An electron around a charged core in a spherical shell: local-energy bounds

In effective atomic units, H = −½∇² − 13.5/r⁴ − 2/r acts in the 3D continuum region 3 < r < 6, with ψ = 0 on both walls. The core's polarizability is 27. Bound E, the lowest level with ℓ = 2, from both sides. Levels are counted within that sector.

Bounds, including intermediate ones, are rounded outwards (lower ones down, upper ones up). Gaps and shortfalls come from the printed numbers.

Since −13.5/r⁴ − 2/r ≥ −5/6, and the lowest level without it is at least 0.7024, E ≥ −0.1310. The term −13.5/r⁴ is at least −1/6. Removing the walls at r = 3 and 6 lowers every level, to the Coulomb level n = 2 + 1 = 3, so E ≥ −2²/(2·3²) − 1/6 ≥ −0.3889. A share 0.56 of the kinetic energy holds −2/r above its level n = 3, −(2/9)/0.56. The other 0.44 sees the empty cavity, whose lowest level exceeds 0.7024, so E ≥ 0.44·0.7024 − (2/9)/0.56 − 1/6 ≥ −0.2545.

Put r = 3 + 3x and write the radial function as f(x)/r. On 0 < x < 1,
  Hf = [−(1 + 4x + 6x² + 4x³ + x⁴)f″ − (9 + 24x + 30x² + 12x³)f]/(18 + 72x + 108x² + 72x³ + 18x⁴).
The boundary conditions are f(0) = 0 and f(1) = 0. If f > 0 inside, E lies between the extremes of the local energy e = Hf/f (Barta). For e to stay finite, f needs f″(0) = 0 and f″(1) = 0.

Degree 4 allows:
  f = x(1 − x)(1 + x − x²) = x − 2x³ + x⁴,
  f′ = 1 − 6x² + 4x³,
  f″ = −12x + 12x²,
  (18 + 72x + 108x² + 72x³ + 18x⁴)·Hf = 3x + 12x² + 12x³ + 3x⁴ − 18x⁶ − 12x⁷,
  e = (1 + 5x + 9x² + 10x³ + 10x⁴ + 4x⁵)/(6 + 30x + 54x² + 36x³ − 6x⁴ − 18x⁵ − 6x⁶).
Expand both polynomials in x^j(1 − x)^(6 − j):
j | numerator | denominator | ratio
0 | 1 | 6 | 0.167
1 | 11 | 66 | 0.167
2 | 49 | 294 | 0.167
3 | 116 | 672 | 0.173
4 | 159 | 816 | 0.195
5 | 121 | 480 | 0.252
6 | 39 | 96 | 0.406
The denominators are positive, so f has no other zero and e is a weighted mean of the ratios. Rows 0 and 6, rounded outwards, prove 0.166 ≤ E ≤ 0.407.

Degree 6 does better:
  f = x(1 − x)(11 + 11x − 13x² − x³ + 2x⁴) = 11x − 24x³ + 12x⁴ + 3x⁵ − 2x⁶,
  f′ = 11 − 72x² + 48x³ + 15x⁴ − 12x⁵,
  f″ = −144x + 144x² + 60x³ − 60x⁴,
  (18 + 72x + 108x² + 72x³ + 18x⁴)·Hf = 45x + 168x² + 114x³ − 132x⁴ − 147x⁵ − 150x⁶ − 6x⁷ + 84x⁸ + 24x⁹,
  e = (15 + 71x + 109x² + 65x³ + 16x⁴ − 34x⁵ − 36x⁶ − 8x⁷)/(66 + 330x + 582x² + 342x³ − 150x⁴ − 234x⁵ − 30x⁶ + 42x⁷ + 12x⁸).
Expand both polynomials in x^j(1 − x)^(8 − j):
j | numerator | denominator | ratio
0 | 15 | 66 | 0.2273
1 | 191 | 858 | 0.2226
2 | 1026 | 4740 | 0.2165
3 | 3050 | 14460 | 0.2109
4 | 5511 | 26460 | 0.2083
5 | 6185 | 29472 | 0.2099
6 | 4154 | 19296 | 0.2153
7 | 1478 | 6720 | 0.2199
8 | 198 | 960 | 0.2063
Rows 8 and 0, rounded outwards, prove 0.2062 ≤ E ≤ 0.2273.

The next level in the sector is Δ ≈ 1.64 higher. Polynomials fitted to flatten e about a numerical solution's energy, checked exactly, give:
degree | lower | upper | gap/Δ | seconds
6 | 0.2090 | 0.2173 | 0.0051 | 0.009
8 | 0.21273 | 0.21329 | 3.4e-4 | 0.01
10 | 0.2130109 | 0.2130180 | 4.3e-6 | 0.02
12 | 0.21301436 | 0.21301467 | 1.9e-7 | 0.02

At E ≈ 0.2130 the eigenfunction's series begins x − 2.14x³ + x⁴ + 0.173x⁵, and f/11 begins x − 2.18x³ + 1.09x⁴ + 0.273x⁵. The printed f of degree 6 has ⟨r⟩ ≈ 4.476, against 4.476 for the eigenfunction (both uncertified). Its bounds are 0.013 Δ apart, while its mean energy is only 4.0e-7 Δ above E (from unrounded values). The comparison bounds fall short of the best upper bound by 0.21 Δ (potential's minimum), 0.37 Δ (free atom) and 0.29 Δ (shared kinetic energy).

Local-energy bounds on the lowest level at four values of ℓ:
ℓ | lower | upper
0 | 0.0553 | 0.0554
1 | 0.1081 | 0.1082
2 | 0.2130 | 0.2131
3 | 0.3688 | 0.3689
So E lies above the lowest levels of ℓ = 0 and 1, and below every level of ℓ = 3.